Weighted cluster bounds for the Hubbard model with correlated hopping on the anisotropic triangular lattice at n = 3/4

Spin-½ electrons move on an infinite two-dimensional lattice. The bond vectors, in the lattice basis, are of two types:
  α (sides): (1,0), (0,1), with t = 1, κ = 0.8
  β (one diagonal): (1,1), with t = 0.5, κ = 0.4
Each site has six bonds.

  H = Σ_bonds [−t T_ij + κ(X_ij + X_ji)] + Σ_sites U d_i,

with T_ij = Σ_σ (c†_iσ c_jσ + h.c.), n_i = n_i↑ + n_i↓, d_i = n_i↑ n_i↓ and X_ij = Σ_σ (c†_iσ c_jσ + h.c.) n_i,−σ. Here U = 16. There are n = 3/4 electrons per site, and e is the ground-state energy per site. How well do clusters of 2 to 8 sites bound e from below?

Bounds are rounded outwards (lower ones down, upper ones up), and levels are rounded down unless marked “about”. Unless stated otherwise, gaps and percentages come from the printed numbers.

Single bonds. Sharing each site's terms equally among its bonds writes H − μ Σ n_i, with μ = 5.6, as a sum of two-site operators h.
  α, 2 per cell: h = −T_12 + 0.8(X_12 + X_21) + (8/3)(d_1 + d_2) − (14/15)(n_1 + n_2). Its covalent and even ionic singlets form [[−28/15, −0.4], [−0.4, 0.8]]. With N = 0 to 4 electrons the lowest levels are 0, −29/15, −8/15 − (2/15)√109 ≥ −1.9254, −11/15 and 1.6.
  β, 1 per cell: h = −0.5 T_12 + 0.4(X_12 + X_21) + (8/3)(d_1 + d_2) − (14/15)(n_1 + n_2). Its covalent and even ionic singlets form [[−28/15, −0.2], [−0.2, 0.8]]. The levels are 0, −43/30, −8/15 − (1/15)√409 ≥ −1.8816, −13/30 and 1.6.
A cell has ⟨Σ n_i⟩ = 0.75, so e ≥ 2 × (−1.9334) − 1.8816 + 5.6 × 0.75 = −1.5484.

Upper bounds come from trial states. Uncorrelated sites, filled at random so as to minimize just the on-site terms, have energy 0. A Hartree–Fock state (local spins up to 0.38, a net spin of 0.38 per site) gives e ≤ −0.5876. Separate strips holding 5/6 of the bonds, in matrix-product states of bond dimension 120, give e ≤ −0.6554. A gap is the distance from a lower bound to −0.6554, relative to the energy 0.6554 gained over the uncorrelated sites.

Anderson's clusters. Averaging a ground state over the lattice's symmetries keeps its energy and gives equivalent terms equal means. So if a cluster operator h has the same total coefficient, for each type of term, as one cell of H − μ Σ n_i, then e − 0.75μ = ⟨h⟩, which is at least the lowest level λ of h over all sectors of particle number and Sᶻ. Each bound has its own best μ, and a cluster's means refer to a mixture of the lowest states of h with the right density. The table gives the lower bound on e when each total is shared equally, and when the shares are optimized. Sites are named by position, so 10 is the site at (1,0).
row | sites | shape | bonds | largest sector | equal weights | optimized | gap | seconds
(a) | 00 01 11 | triangle | 2α 1β | 9 | −1.2978 | −1.2819 | 96% | <0.1
(b) | 00 01 10 11 | two triangles | 4α 1β | 36 | −1.1729 | −1.1320 | 73% | <0.1
(c) | 00 01 02 11 12 | three triangles | 5α 2β | 100 | −1.0619 | −1.0078 | 54% | 0.6
(d) | 00 01 02 10 11 12 | four triangles | 7α 2β | 400 | −1.0227 | −0.9741 | 49% | 0.8
(e) | 00 01 10 11 12 21 | four triangles | 6α 3β | 400 | −1.0364 | −0.9568 | 46% | 0.8
(f) | 00 01 10 11 12 21 22 | six triangles | 8α 4β | 1225 | −0.9470 | −0.9100 | 39% | 2
(g) | 00 01 02 10 11 12 21 22 | seven triangles | 10α 4β | 4900 | −0.9644 | −0.9065 | 38% | 20
With equal weights (g) loses to some smaller cluster. Optimized, (f) with 7 sites beats every equal-weight row.

Number the sites as listed, from 1. Row (a) has bonds α 12 23, β 13. Its optimized weights, at μ = 5, round to
  h = −2(T_12 + T_23)/2 − 0.5 T_13 + 1.85(X_12 + X_32)/2 + 1.35(X_21 + X_23)/2 + 0.8(X_13 + X_31)/2 + 3.74(d_1 + d_3)/2 + 12.26 d_2 − 3.01(n_1 + n_3)/2 − 1.99 n_2.
With 0, 1, 2, … electrons the lowest levels are about 0.00, −3.41, −5.032, −5.032, −5.032, −4.34, 6.00. The proved minimum gives e ≥ −5.0324 + 5 × 0.75 = −1.2824. A separate certificate, not shown, has less rounded coefficients, and its own minimum over all particle numbers gives −1.2819.

Row (d) has bonds α 12 14 23 25 36 45 56, β 15 26. Its optimized weights, at μ = 2.97, round to
  h = −0.81(T_12 + T_56)/2 − 0.4(T_14 + T_36)/2 − 0.46(T_23 + T_45)/2 − 0.33 T_25 − 0.5(T_15 + T_26)/2 + 0.72(X_12 + X_65)/2 + 0.37(X_14 + X_63)/2 + 0.3(X_21 + X_56)/2 + 0.27(X_23 + X_54)/2 + 0.74(X_25 + X_52)/2 + 0.41(X_32 + X_45)/2 + 0.39(X_36 + X_41)/2 + 0.5(X_15 + X_62)/2 + 0.3(X_26 + X_51)/2 + 1.32(d_1 + d_6)/2 + 14.05(d_2 + d_5)/2 + 0.63(d_3 + d_4)/2 − 0.98(n_1 + n_6)/2 − 1.51(n_2 + n_5)/2 − 0.48(n_3 + n_4)/2.
The levels are about 0.00, −1.58, −2.58, −2.98, −3.203, −3.200, −3.198, −3.13, −3.13, −2.82, −2.50, 3.37, 10.06. The proved minimum gives e ≥ −3.2028 + 2.97 × 0.75 = −0.9753. A separate certificate with less rounded coefficients gives −0.9741.

Row (e) has bonds α 12 13 24 34 45 46, β 14 25 36. Its optimized weights, at μ = 2.53, round to
  h = −0.64(T_12 + T_13)/2 − 0.81(T_24 + T_34)/2 − 0.55(T_45 + T_46)/2 − 0.27 T_14 − 0.23(T_25 + T_36)/2 + 0.57(X_12 + X_13)/2 + 0.61(X_21 + X_31)/2 + 0.76(X_24 + X_34)/2 + 0.68(X_42 + X_43)/2 + 0.09(X_45 + X_46)/2 + 0.49(X_54 + X_64)/2 + 0.27 X_14 + 0.22(X_25 + X_36)/2 + 0.09 X_41 + 0.22(X_52 + X_63)/2 + 1.09 d_1 + 1.18(d_2 + d_3)/2 + 13.42 d_4 + 0.31(d_5 + d_6)/2 − 0.46 n_1 − 0.86(n_2 + n_3)/2 − 0.94 n_4 − 0.27(n_5 + n_6)/2.
The levels are about 0.00, −1.61, −2.50, −2.73, −2.854, −2.854, −2.852, −2.78, −2.70, −2.62, −2.41, −1.56, 10.94. The proved minimum gives e ≥ −2.8545 + 2.53 × 0.75 = −0.9570. A separate certificate with less rounded coefficients gives −0.9568.

Row (f) has bonds α 12 13 24 34 45 46 57 67, β 14 25 36 47. In its certificate, at μ = 2.59, h is the sum over rows of the coefficient times the average of the operators.
operators | equal share | mean at equal shares (uncertified) | optimized coefficient, rounded
T_ij on α bonds, total −2:
  T_12, T_13, T_57, T_67 | 1/2 | 0.44 | −0.71
  T_24, T_34, T_45, T_46 | 1/2 | 0.47 | −1.29
T_ij on β bonds, total −0.5:
  T_14, T_47 | 1/2 | 0.35 | −0.31
  T_25, T_36 | 1/2 | 0.31 | −0.19
d_i, total 16:
  d_1, d_7 | 2/7 | 0.0009 | 0.89
  d_2, d_3, d_5, d_6 | 4/7 | 0.0007 | 1.81
  d_4 | 1/7 | 0.001 | 13.3
X_ij on α bonds, total 3.2:
  X_12, X_13, X_75, X_76 | 1/4 | 0.04 | 0.68
  X_21, X_31, X_57, X_67 | 1/4 | 0.04 | 0.69
  X_24, X_34, X_54, X_64 | 1/4 | 0.03 | 1.18
  X_42, X_43, X_45, X_46 | 1/4 | 0.03 | 0.65
X_ij on β bonds, total 0.8:
  X_14, X_74 | 1/4 | 0.03 | 0.27
  X_25, X_36, X_52, X_63 | 1/2 | 0.02 | 0.37
  X_41, X_47 | 1/4 | 0.02 | 0.16
n_i, total −2.59:
  n_1, n_7 | 2/7 | 0.78 | −0.48
  n_2, n_3, n_5, n_6 | 4/7 | 0.77 | −1.2
  n_4 | 1/7 | 0.60 | −0.91
The levels are about 0.00, −1.43, −2.16, −2.52, −2.77, −2.852, −2.853, −2.854, −2.78, −2.75, −2.66, −2.43, −2.05, −1.58, 10.82. The proved minimum gives e ≥ −2.8542 + 2.59 × 0.75 = −0.9117. A separate certificate with less rounded coefficients gives −0.9100. Equal weights let ⟨n_1⟩ exceed ⟨n_4⟩ by 0.18, and the optimum brings both to about 0.75.

Reweighting (f) gains 0.0370, or 13% of its gap at equal weights. By the unrounded bounds of separate runs, reweighting only n_i gives 59% of that gain, only X_ij gives 3%, only T_ij gives 3% and only d_i gives under 1%. Reweighting all but n_i gives 22%, all but X_ij gives 88%, all but T_ij gives 70% and all but d_i gives 90%.

The gap 0.2546 of (f) splits among the terms of H by the difference of their uncertified means:
term | coefficient per site | mean in the bound | in the best trial state | part of the gap
T_ij on α bonds | −2 | 0.42691 | 0.30426 | 0.2453
T_ij on β bonds | −0.5 | 0.30595 | 0.19389 | 0.0560
d_i | 16 | 0.00063 | 0.00031 | −0.0051
X_ij on α bonds | 3.2 | 0.02290 | 0.01171 | −0.0358
X_ij on β bonds | 0.8 | 0.01680 | 0.00948 | −0.0059
These approximate parts add up to 0.2545.

Result: −0.9065 ≤ e ≤ −0.6554, a gap of 38%. The lower bound comes from row (g), by a separate certificate that is not shown. The best mean-field energy found, −0.5876, is too high by 0.0678 to 0.3189.